Frustrating spins 1 on a bow tie

All 5 sites have spin s = 1. H = Σ J Sᵢ·Sⱼ over 6 bonds:
J = 2 on 1–5
J = 1 on 1–2, 1–3, 1–4
J = x on 2–3, 4–5
As x rises from 0, bound the first point x* at which the ground state's total spin changes.

Bounds are rounded outwards (lower ones down, upper ones up), and the intercepts and slopes of the states' lines are rounded up. Percentages come from the printed bounds.

Write H = A + xB. For x ≤ 0, Lieb–Mattis applies to the sublattices {1} and {2,3,4,5}, of spins 1 and 4×1 = 4, so S = 3. Let E be the lowest energy with S = 3, and F that of the other 5 sectors. Certified diagonalization (<0.1 s) gives, at x = 0:
S | multiplets | energy ≥ | slope ⟨B⟩ ≤
0 | 6 | −4.001 | −0.999
1 | 15 | −4.646 | −1.105
2 | 15 | −5.486 | −0.057
3 | 10 | −6.391 | 1.964
4 | 4 | −1.450 | 1.946
5 | 1 | 4.999 | 2.001

Split B into solvable pieces:
  S₂·S₃ ≥ −1×(1 + 1) = −2
  S₄·S₅ ≥ −1×(1 + 1) = −2
So B ≥ −2 − 2 = −4. By Weyl, F ≥ −5.486 − 4x while E's state at x = 0 gives E ≤ −6.39 + 1.964x, so x* ≥ 0.904/5.964 ≥ 0.151.

E and F are concave, so they lie above their chords and below their states' lines ⟨A⟩ + x⟨B⟩. The spin holds while one of E's lines is under F's chords, and has changed once one of F's lines is under E's chords. A coarse scan first finds the spin changed at x = 0.5, so start there.
x = 0.5: E ≥ −5.414 with line −6.384 + 1.943x, and F ≥ −5.524 (S = 2) with line −5.472 − 0.102x.
  −6.384 + 1.943x minus F's chord is −0.898 at 0 and 0.1115 at 0.5, so x* ≥ 0.5×0.898/1.0095 ≥ 0.4447.
  −5.472 − 0.102x minus E's chord is 0.919 at 0 and −0.109 at 0.5, so x* ≤ 0.5×0.919/1.028 ≤ 0.4470.
x = 0.446: E ≥ −5.5186 with line −6.3863 + 1.9456x, and F ≥ −5.5183 (S = 2) with line −5.4756 − 0.0957x.
  [0, 0.446] is safe: at worst, at 0.446, −5.5185 < −5.5183.
  −6.3863 + 1.9456x minus F's chord is −0.0002624 at 0.446 and 0.1105 at 0.5, so x* ≥ 0.446 + 0.054×0.0002624/0.1107624 ≥ 0.4461.
  −5.4756 − 0.0957x minus E's chord is 0.0003178 at 0.446 and −0.10945 at 0.5, so x* ≤ 0.446 + 0.054×0.0003178/0.1097678 ≤ 0.4462.

So 0.4461 ≤ x* ≤ 0.4462. The width is 0.022% of the lower end, and Weyl's bound reached 34% of that end. To first order in x, S = 2 would cross at (−5.486 + 6.391)/(1.964 + 0.057) ≈ 0.448. Classical spins start to cant near 0.500. Further diagonalization finds a ground state with S = 2 at x = 0.448 and 0.5; S = 1 at x = 1; S = 0 at x = 1.5; S = 0 or 1 (tied to rounding) at x = 2; S = 1 at x = 3, 5 and 10.